Casimir inequalities for the spin-½ Heisenberg chain of linear tetramers

Each cell n ∈ ℤ has spins aₙ, bₙ, cₙ and dₙ of length ½ (ħ = 1), and

H = Σₙ [4 (aₙ·bₙ + cₙ·dₙ) + 3 bₙ·cₙ + dₙ·aₙ₊₁].

Bound the ground-state energy per cell, e, in exact rationals by adding angular momenta.

Bounds and percentage ranges are rounded outwards (lower ends down, upper ends up). The gap and percentages come from the printed bounds.

Averaged over n, let x = ⟨aₙ·bₙ + cₙ·dₙ⟩/2, y = ⟨bₙ·cₙ⟩ and z = ⟨dₙ·aₙ₊₁⟩, so that e = 8x + 3y + z. A block here is two groups of spins, with one coupling inside each and one between them. The pairs in a group of total length A add up to [A(A + 1) − Σs(s + 1)]/2, and groups of lengths A ≥ B have a scalar product in [−B(A + 1), AB]. A block's lowest level, averaged over its images under the lattice's symmetries, is a linear inequality on the means, and a linear program combines these.

Single bonds give x ≥ −3/4, y ≥ −3/4 and z ≥ −3/4, so e ≥ −6 − 9/4 − 3/4 = −9.

Blocks of three spins:
- b₁·(a₁ + c₁) ≥ −½×(1 + 1), so x + y ≥ −1 (the last optimum had −3/2).
- d₁·(c₁ + a₂) ≥ −½×(1 + 1), so x + z ≥ −1 (was −3/2).
Then e = 4x + 3(x + y) + (x + z) ≥ −3 − 3 − 1 = −7. An optimal point is x = −3/4, y = −1/4, z = −1/4. Such blocks of four, five or six gain nothing in x, y and z alone.

All two-group blocks of up to six among seven consecutive spins (ordered a₁, b₁, c₁, d₁, a₂, …), with 15 unknowns, stay at −7.

From above, take products of blocks in which two groups at full length are coupled to their least total spin. The projection theorem gives the moments, and a bond between blocks has their product. Periods of 1 and 2 cells were searched.
- Single spins, repeated every cell: point a₁, c₁ up and b₁, d₁ down. Then x = −1/4, y = −1/4 and z = −1/4, so e ≤ −3.
- Pairs, repeated every cell: couple a₁ with b₁ to a singlet, so that ⟨a₁·b₁⟩ = −3/4; likewise c₁ with d₁. Then x = −3/4, y = 0 and z = 0, so e ≤ −6.
- Up to five spins: nothing lower was found.

Numerically, locally translation-invariant density matrices on 11 spins certify e ≥ −6.27753 (0.9 s for the best cluster tried), and a matrix-product state of bond dimension 16 certifies e ≤ −6.27734 (0.6 s). The gap between the rational bounds −7 and −6 is 1.00, about 16% of |e| ≈ 6.27734. By the numerical bounds, the rational lower bound's own error is 72 to 73% of that gap.

The matrix-product state has x = −0.7099, y = −0.1805 and z = −0.0566 (uncertified). Its excess over −7 is the sum of each inequality's slack times its multiplier:

inequality | slack | multiplier | product
x ≥ −3/4 | 0.0401 | 4 | 0.1604
x + y ≥ −1 | 0.1096 | 3 | 0.3288
x + z ≥ −1 | 0.2335 | 1 | 0.2335

These products, from the rounded means, add up to 0.7227.

With coupling J on the z bonds, e = 8x + 3y + Jz. The inequalities above give:

J | optimal x, y, z | e ≥
0 to 5 | −3/4, −1/4, −1/4 | −27/4 − (1/4)J
5 to 16 | −1/4, −3/4, −3/4 | −17/4 − (3/4)J